Choosing moments to bound the energy of a six-site cluster with 12 bonds in the attractive Hubbard model

The six sites have one orbital each, and the 12 bonds are 1–2–3–4–5–6, 1–3, 1–4, 1–6, 2–6, 3–5, 3–6 and 4–6. The Hamiltonian is H = −t Σ hᵢⱼ + U Σ nᵢ↑nᵢ↓, where hᵢⱼ = Σσ (c†ᵢσ cⱼσ + h.c.) hops along a bond. Here t = 1 and U = −4, so energies are in units of t.

E₀ is the lowest energy of this finite lattice model with seven electrons. Which of 11 families of constraints raise a lower bound on it most?

Bounds are rounded outwards (lower ones down, upper ones up). Unless stated otherwise, gaps and percentages come from the printed numbers.

The one-electron levels are −4.119, −0.618, 0.432, 1, 1.618 and 1.687, so seven free electrons leave an open shell, with one in the orbital at 1, at a total of −7.61. With the interaction, the best determinant found gives E₀ ≤ −16.736, and a Lanczos vector of spin 1/2 over 300 determinants gives E₀ ≤ −17.080. Their difference, 0.344, serves as the correlation energy.

A ground state chosen with total Sᶻ = ½ makes the matrix ⟨A†B⟩ positive semidefinite for A, B in any list of operators, and has ⟨A†(Σnᵢ − 7)⟩ = ⟨A†(Sᶻ − ½)⟩ = 0, so the least ⟨H⟩ under these conditions is a lower bound. The first list has 1, cᵢσ, nᵢ, nᵢ↑nᵢ↓, cᵢ↑cᵢ↓, the spins Sᵢ and their adjoints. Averaging over the four permutations of the sites that preserve H leaves 91 unknown moments, and the bound is −19.611, which up to rounding is the free value plus U for three pairs. No state has the optimal moments found. They make site 1 empty, single and double with probabilities p₀ = 0.398, p₁ = 0.000 and p₂ = 0.602, for which Cauchy–Schwarz limits √(⟨h₁₂⟩² + ⟨h₁₃⟩² + ⟨h₁₄⟩² + ⟨h₁₆⟩²) to √(8p₁)(√p₀ + √p₂) = 0.00, yet they have √(0.534² + 0.377² + 1.300² + 0.377²) = 1.50.

At site 2 the equations of motion are
  [c₂↑, H] = −c₁↑ − c₃↑ − c₆↑ − 4n₂↓c₂↑,
  [n₂↓c₂↑, H] = −4n₂↓c₂↑ − (n₂↓c₁↑ − S⁻₂c₁↓ + c†₁↓c₂↑c₂↓) − (n₂↓c₃↑ − S⁻₂c₃↓ + c†₃↓c₂↑c₂↓) − (n₂↓c₆↑ − S⁻₂c₆↓ + c†₆↓c₂↑c₂↓).
They suggest some of these 11 candidates, each taken together with adjoints, spin-rotated images and i ↔ j:
- Hubbard operators: nᵢ↓cᵢ↑ on the 6 sites
- bond hops: c†ᵢσ cⱼσ′ on the 12 bonds
- spin-dressed electrons: Sᶻᵢcⱼ↑ + S⁻ᵢcⱼ↓ on the 12 bonds
- charge-dressed electrons: nᵢcⱼ↑ on the 12 bonds
- pair-dressed holes: c†ⱼ↓cᵢ↑cᵢ↓ on the 12 bonds
- electron triples: cᵢ↑cᵢ↓cⱼ↑ on the 12 bonds
- exchange operators: Sᵢ·Sⱼ on the 12 bonds
- distant charge dressings: nᵢcₖ↑ on the 3 pairs i, k two bonds apart
- distant pair dressings: c†ₖ↓cᵢ↑cᵢ↓ on the 3 pairs i, k two bonds apart
- two-site density matrices: ρ ⪰ 0 on the 12 bonds
- three-site density matrices: ρ ⪰ 0 on the 18 connected triples

Each round tries every candidate left. The table gives the share of the remaining gap that it closes, and the best is kept. A row ends when its family is kept. We stop after six rounds. Figures for sets whose bounds aren't printed use unrounded values.

candidate | round 1 | round 2 | round 3 | round 4 | round 5 | round 6
Hubbard operators | 67% | 26% | 43%
bond hops | 75%
spin-dressed electrons | 30% | 15% | 19% | 14% | 17% | 41%
charge-dressed electrons | 3% | 34% | 36% | 34%
pair-dressed holes | 0% | 4% | 8% | 27% | 39%
electron triples | 0% | 14% | 20% | 11% | 0.4% | 2%
exchange operators | 0% | 1% | 3% | 3% | 3% | 2%
distant charge dressings | 0% | 0.2% | <0.1% | 10% | 11% | 20%
distant pair dressings | 0% | 0% | 0% | 8% | 9% | 28%
two-site density matrices | 27% | 2% | 0% | 0% | 0% | 0%
three-site density matrices | 60% | 35%

round | added | moments | largest block | seconds for the kept set | E₀ ≥ | gap/correlation energy
1 | bond hops | 328 | 24 | 0.3 | −17.723 | 187%
2 | three-site density matrices | 1081 | 24 | 1.5 | −17.496 | 121%
3 | Hubbard operators | 1081 | 24 | 1.5 | −17.317 | 69%
4 | charge-dressed electrons | 1143 | 24 | 1.9 | −17.237 | 46%
5 | pair-dressed holes | 1299 | 24 | 3.2 | −17.176 | 28%
6 | spin-dressed electrons | 1571 | 29 | 4.0 | −17.137 | 17%

The charge-dressed electrons work together with the bond hops: they raise the bound by 0.069 in round 1, but by 0.218 in round 2. Once the bond hops are in, the gain from Hubbard operators falls from 1.704 to 0.168. Leaving one family out of the final set multiplies its gap by 1.13 (bond hops), 2.2 (three-site density matrices), 2.6 (Hubbard operators), 2.3 (charge-dressed electrons), 2.3 (pair-dressed holes) and 1.68 (spin-dressed electrons).

Here are some uncertified moments of the optima found, beside the symmetry-averaged trial state's. Some spin correlations are left out.

moment | round 1 | round 2 | round 6 | trial state
⟨n₁⟩ | 1.211 | 1.235 | 1.395 | 1.541
⟨n₂⟩ | 1.302 | 1.349 | 1.459 | 1.595
⟨n₃⟩ | 0.988 | 0.916 | 0.646 | 0.364
⟨n₁↑n₁↓⟩ | 0.493 | 0.496 | 0.556 | 0.612
⟨n₂↑n₂↓⟩ | 0.532 | 0.550 | 0.606 | 0.679
⟨n₃↑n₃↓⟩ | 0.393 | 0.342 | 0.197 | 0.062
⟨h₁₂⟩ | 0.488 | 0.473 | 0.335 | 0.163
⟨h₁₃⟩ | 0.443 | 0.434 | 0.441 | 0.504
⟨h₁₄⟩ | 0.693 | 0.686 | 0.579 | 0.422
⟨h₂₃⟩ | 0.693 | 0.703 | 0.690 | 0.703
⟨h₃₆⟩ | 0.161 | 0.217 | 0.498 | 0.679
⟨S₁·S₂⟩ | – | −0.005 | 0.002 | 0.013
⟨S₁·S₃⟩ | – | −0.007 | −0.014 | −0.018
⟨S₁·S₄⟩ | – | −0.021 | −0.007 | 0.011
⟨S₂·S₃⟩ | – | −0.023 | −0.028 | −0.033

The mean occupations per one-electron orbital, each rounded on its own, are:

level | round 1 | round 2 | round 6 | trial state
−4.119 | 1.949 | 1.971 | 1.934 | 1.926
−0.618 | 1.843 | 1.857 | 1.903 | 1.939
0.432 | 1.566 | 1.503 | 1.699 | 1.850
1.000 | 0.907 | 0.807 | 0.397 | 0.025
1.618 | 0.446 | 0.583 | 0.786 | 1.044
1.687 | 0.289 | 0.279 | 0.281 | 0.215

With the multipliers checked in interval arithmetic, the families kept give −17.137 ≤ E₀ ≤ −17.080. For other values of U, here is the bracket with the first list and Hubbard operators, and the share of it that one more family closes.

U | −8 | −2 | 1 | 2 | 4 | 8 | 16
E₀ ≤ | −28.298 | −11.896 | −5.781 | −4.147 | −1.315 | 3.461 | 11.861
E₀ ≥ | −29.365 | −12.395 | −5.887 | −4.461 | −2.016 | 2.308 | 10.505
bond hops | 33% | 56% | 58% | 46% | 35% | 28% | 25%
spin-dressed electrons | 21% | 27% | 80% | 77% | 75% | 73% | 74%
charge-dressed electrons | 43% | 45% | 46% | 27% | 24% | 31% | 45%
pair-dressed holes | 23% | 24% | 33% | 18% | 10% | 6% | 3%
electron triples | 0% | 0% | 0% | 0.4% | 4% | 16% | 27%
exchange operators | 0% | 0% | 0% | 0% | 0% | 0% | 0%
distant charge dressings | 9% | 13% | 10% | 6% | 4% | 3% | 2%
distant pair dressings | 10% | 13% | 12% | 5% | 2% | 1% | 1%
two-site density matrices | 20% | 11% | 26% | 21% | 26% | 36% | 52%
three-site density matrices | 63% | 62% | 51% | 51% | 54% | 56% | 64%